An infinite buckled honeycomb sheet of InAs, with a cell of 8 bohr and model ions

The sheet has two axes of 8 bohr at 120°, and each cell holds In at (1/3, 2/3, 0.75) and As at (2/3, 1/3, −0.75), given as two fractions of those axes and a height z in bohr. The atoms are clamped model ions, with Z = 3, r_c = 1.1 for In, and Z = 5, r_c = 0.9 for As. They repel as point charges, and attract an electron by −Z[erf(2r/r_c + 2) + erf(2r/r_c − 2)]/2r. Electrons, N = 8 per cell, move in all of three-dimensional space with kinetic energy p²/2 and repulsion 1/r (atomic units). Bound the ground-state energy per cell, e, in the limit of large periodic supercells. Then do the same for a second geometry (checkerboard sheet), with N = 8. That sheet has two perpendicular axes of 7 bohr, and each cell holds In at (0, 0, 0) and As at (1/2, 1/2, 0), given as two fractions of those axes and a height z in bohr.

Bounds are rounded outwards (lower ones down, upper ones up). Gaps, percentages and bounds on energy differences come from the printed numbers.

From below. Replace the repulsion by erf(r/s)/r with s = 1.8, which is smaller and has a positive Fourier transform. Its energy then lies above its tangent at any reference charge (Onsager). Neutralize each ion by Gaussian clouds ∝ exp(−r²/w²), with the charges In 3 (w = 2.5); As 2.8 (w = 1.8) + 2.2 (w = 1.7). The electrons become independent, and a cloud of charge q adds q erf(r/√(w² + s²))/r to its ion's potential, which makes it short-ranged:

r | 0.5 | 1 | 2 | 3 | 5
In | 0.72 | −0.13 | −0.52 | −0.17 | −0.013
As | 1.2 | −0.99 | −0.65 | −0.15 | −0.0050

The constants per cell are −N/(s√π) = −2.508 for the electrons' self-energy, −5.879 for the clouds', and 0.507 from the leftover repulsions Σqq′ erfc(d/√(w² + w′² + s²))/d between sites at distance d. They come from these pairs, at unrounded d:

pair | d | number per cell | energy
In–As | 4.856 | 3 | 0.489
In–In | 8.000 | 3 | 0.015
As–As | 8.000 | 3 | 0.002
others | – | – | 0.0009

Neumann walls can only lower the levels, so cut space at a centred slab of thickness 14. Outside it the potential exceeds −0.0021, so nothing there lies below the Fermi level, −0.112. Each screened ion's potential is negative from the walls on, so adding its mirror images lowers the potential inside and makes it periodic. Those bands are certified with 2034 cosine and plane waves, where a Schur complement for the others costs 0.0019, and on 81 k-points, where concavity in k costs 0.014. With both allowances they sum to at least −2.128, and the occupied ones, with all but the farthest waves' part of that complement, are:

band | near k = 0 | sampled range | electrons | energy
1 | −0.524 | −0.524 to −0.498 | 2 | −1.014
2 | −0.183 | −0.278 to −0.183 | 2 | −0.505
3 | −0.132 | −0.204 to −0.132 | 2 | −0.335
4 | −0.132 | −0.146 to −0.112 | 2 | −0.260
The energies total −2.114. Concavity, the farthest waves and rounding take off another 0.014.

From above. Take Bloch orbitals that vanish on the walls (1913 waves, periodic parts frozen around each of 25 k-points). Confining the electric field to the slab can only raise its energy (Thomson), which bounds the electrostatics by an Ewald sum over mirror images, whose cores only repel. The freezing damps exchange at separation r by no more than a factor 1 − (r/19)², and what lies beyond is negative and dropped.

trial state | kinetic | ions and Hartree ≤ | exchange ≤ | e ≤ | time
unpolarized | 2.731 | −8.841 | −1.931 | −8.04 | 6 s

The lower bound depends on the clouds as follows, each with its own s. The sums list the three constants in the order above, and gaps are relative to the trial state's exchange energy.

clouds | s | constants + bands | e ≥ | gap to −8.04, over 1.931 | time
points (w = 0) | 2.5 | −1.805 − 7.673 + 0.056 − 1.530 | −10.96 | 151% | 10 s
In 3 (w = 2.5); As 5 (w = 1.8) | 1.8 | −2.508 − 5.804 + 0.521 − 2.219 | −10.01 | 102% | 10 s
In 3 (w = 2.5); As 2.8 (w = 1.8) + 2.2 (w = 1.7) | 1.8 | −2.508 − 5.879 + 0.507 − 2.128 | −10.01 | 102% | 10 s

At fixed clouds, s trades two losses, measured here in the best trial state: the dropped repulsion erfc(r/s)/r, mirror images included, and the energy of the density's fluctuations about its mean.

s | dropped repulsion | fluctuations | constants + bands | e ≥
0.81 | 0.163 | 3.78 | −5.572 − 6.800 + 0.283 − 0.455 | −12.55
1.3 | 0.426 | 1.85 | −3.472 − 6.380 + 0.368 − 0.960 | −10.45
1.8 | 0.815 | 1.06 | −2.508 − 5.879 + 0.507 − 2.128 | −10.01
2.2 | 1.20 | 0.737 | −2.052 − 5.471 + 0.662 − 3.301 | −10.17
2.7 | 1.76 | 0.500 | −1.672 − 4.986 + 0.916 − 4.903 | −10.65

The walls can also be moved in. The spreads are the electrons' uncertified rms z.

slab | potential outside ≥ | e ≥ (Neumann) | spread | e ≤ (Dirichlet) | spread
9 | −0.073 | −10.07 | 1.63 | −7.96 | 1.51
12 | −0.0094 | −10.02 | 1.60 | −8.03 | 1.62
14 | −0.0021 | −10.01 | 1.59 | −8.04 | 1.65

So −10.01 ≤ e ≤ −8.04, a gap of 0.246 per electron. Per cell it is 102% of the trial exchange energy and 25% of the upper bound's size. Narrowing the slab to 9 costs 0.06 below and 0.08 above. At s = 1.8 the two losses make up 41.4% and 53.8% of the gap, and the band sum's allowances 0.8%, which leaves 4.0% for the rest.

The second sheet. With s = 1.8 and the clouds In 3 (w = 2.5); As 5 (w = 1.8), the pair terms include 0.603 from 4 In–As at 4.950, 0.032 from 2 In–In at 7.000 and 0.011 from 2 As–As at 7.000. In a slab of 12, the floor outside is −0.0038 and the bands fill to −0.122:

band | parity | near k = 0 | sampled range | electrons | energy
1 | even in z | −0.569 | −0.569 to −0.513 | 2 | −1.084
2 | even in z | −0.191 | −0.340 to −0.191 | 2 | −0.581
3 | even in z | −0.171 | −0.273 to −0.135 | 2 | −0.390
4 | even in z | −0.108 | −0.204 to 0.011 | 0.32 | −0.050
5 | odd in z | −0.178 | −0.178 to −0.100 | 1.68 | −0.245
The energies total −2.350. Concavity, the farthest waves and rounding take off another 0.021.

trial state | kinetic | ions and Hartree ≤ | exchange ≤ | e ≤ | time
unpolarized | 2.816 | −8.871 | −1.935 | −7.99 | 5 s

clouds | s | constants + bands | e ≥ | gap to −7.99, over 1.935 | time
points (w = 0) | 2.5 | −1.805 − 7.673 + 0.063 − 1.598 | −11.02 | 157% | 2 s
In 3 (w = 2.5); As 5 (w = 1.8) | 1.8 | −2.508 − 5.804 + 0.647 − 2.371 | −10.04 | 106% | 1 s

s | dropped repulsion | fluctuations | constants + bands | e ≥
0.81 | 0.171 | 3.78 | −5.572 − 6.680 + 0.357 − 0.542 | −12.44
1.3 | 0.452 | 1.86 | −3.472 − 6.283 + 0.466 − 1.131 | −10.42
1.8 | 0.880 | 1.07 | −2.508 − 5.804 + 0.647 − 2.371 | −10.04
2.2 | 1.31 | 0.749 | −2.052 − 5.412 + 0.851 − 3.615 | −10.23
2.7 | 1.95 | 0.513 | −1.672 − 4.942 + 1.187 − 5.345 | −10.78

slab | potential outside ≥ | e ≥ (Neumann) | spread | e ≤ (Dirichlet) | spread
7 | −0.17 | −10.21 | some at the floor | −7.75 | 1.25
10 | −0.019 | −10.05 | 1.44 | −7.96 | 1.42
12 | −0.0038 | −10.04 | 1.43 | −7.99 | 1.47

So −10.04 ≤ e ≤ −7.99, a gap of 0.256 per electron. Per formula unit, the second energy minus the first lies between −2.00 and 2.02, though the upper bounds alone differ by 0.05.